Flux 0 or π in the Hubbard model on a chain with four-rings, pentagons and four sites per cell

Spin-½ electrons move on an infinite one-dimensional lattice with sites A, B, C and D in each cell. Each cell's bonds, with the far end's cell offset in brackets, are of four types:
  α: A–C, B–C
  β: A–D, B–D
  γ: C–D(1)
  δ: D–A(1), D–B(1)
Coordination numbers are 3 for A, B and C, and 5 for D.

  H = −Σ_bonds t T_ij + Σ_sites U d_i,

with T_ij = Σ_σ (c†_iσ c_jσ + h.c.), n_i = n_i↑ + n_i↓ and d_i = n_i↑ n_i↓. Here t = 1 and U = 4. In a second model t has the opposite sign on A–D and C–D(1), in every cell. Which has the lower ground-state energy per site e, at n = 1/4, 1/2, 1, 5/4 and 3/2 electrons per site?

Bounds are rounded outwards (lower ones down, upper ones up). Gaps come from the printed numbers.

Only the product of signs around a ring matters. The mean diagonal element of the k-th power of the matrix −t_ij sums closed walks of k steps. For k = 2 to 6 it is 3.5, 0, 28.5, −10 and 267.5 in the first model, and 3.5, 0, 20.5, 0 and 135.5 in the second, so rings of four sites tell them apart.

Lower bounds come from Anderson's argument. In a symmetry-averaged state equivalent terms have equal means, so one cell of H − μ Σ n_i has the same mean as any cluster operator h with the same total coefficient for each type of term. That mean is at least the lowest level of h over all particle numbers, or the sum of these if several clusters share h. The equivalent sites are A ~ B. In the second model the symmetries may change signs of c, so within a type a hopping on a reversed bond counts with a minus sign. The coefficients are optimized on the sites D0 A1 C1 D1 (I) and A0 B0 C0 D1 (II), and then on D0 A1 B1 C1 D1 A2 D2, there with T_ij and S_i·S_j allowed on further pairs (S_i the spin at i), in 1 s a point. Sites are named by position, so B1 is site B of cell 1. Upper bounds are from matrix-product states of bond dimension up to 56. The gap between the two is given relative to the energy that the upper bound gains over uncorrelated sites, filled at random so as to minimize just the on-site terms.

For the first model at n = 1, with sites numbered from 1 as listed, the coefficients on four sites, at μ = 2, round to
  h on I = −1.08 T_23 − 2 T_24 − 2 T_12 + 8 d_2 − 0.1 d_3 + 1.33 d_1 + 1.33 d_4 − 4 n_2 + 0.05 n_3 − 0.67 n_1 − 0.66 n_4.
  h on II = −0.92(T_13 + T_23)/2 − T_34 + 4.1 d_3 + 1.34 d_4 − 2.05 n_3 − 0.67 n_4.
With 0, 1, 2, … electrons the lowest levels are about 0.00, −5.77, −8.89, −9.289, −9.290, −9.289, −8.89, −5.77, 0.00 on I; 0.00, −2.70, −4.042, −4.088, −4.088, −4.088, −4.042, −2.70, 0.00 on II. The proved minima give e ≥ [−9.2905 − 4.0878 + 2 × 4]/4 ≥ −1.345.

The table's other lower bounds, including all those on 7 sites, come from separate certificates that are not shown. Unless stated otherwise, what follows uses the better lower bound in each row.
n | model | lower bound, 4 sites | lower bound, 7 sites | upper bound | uncorrelated sites | gap
1/4 | first | −0.889 | −0.863 | −0.746 | 0 | 16%
1/4 | second | −0.889 | −0.681 | −0.640 | 0 | 6.4%
1/2 | first | −1.573 | −1.177 | −1.053 | 0 | 12%
1/2 | second | −1.573 | −1.166 | −1.045 | 0 | 12%
1 | first | −1.345 | −0.929 | −0.715 | 0 | 30%
1 | second | −1.345 | −1.086 | −0.872 | 0 | 25%
5/4 | first | −0.621 | −0.200 | −0.001 | 1.000 | 20%
5/4 | second | −0.621 | −0.327 | −0.081 | 1.000 | 23%
3/2 | first | 0.427 | 0.763 | 0.866 | 2.000 | 9.1%
3/2 | second | 0.427 | 0.834 | 0.955 | 2.000 | 12%

The second energy minus the first lies, at
  n = 1/4: between −0.681 + 0.746 = 0.065 and −0.640 + 0.863 = 0.223, so the first model is lower.
  n = 1/2: between −1.166 + 1.053 = −0.113 and −1.045 + 1.177 = 0.132, so these bounds do not decide. The trial energies differ by 0.008.
  n = 1: between −1.086 + 0.715 = −0.371 and −0.872 + 0.929 = 0.057, so these bounds do not decide. The trial energies differ by −0.157.
  n = 5/4: between −0.327 + 0.001 = −0.326 and −0.081 + 0.200 = 0.119, so these bounds do not decide. The trial energies differ by −0.08.
  n = 3/2: between 0.834 − 0.866 = −0.032 and 0.955 − 0.763 = 0.192, so these bounds do not decide. The trial energies differ by 0.089.
The 4-site bound has no ring in it, so it cannot tell the models apart.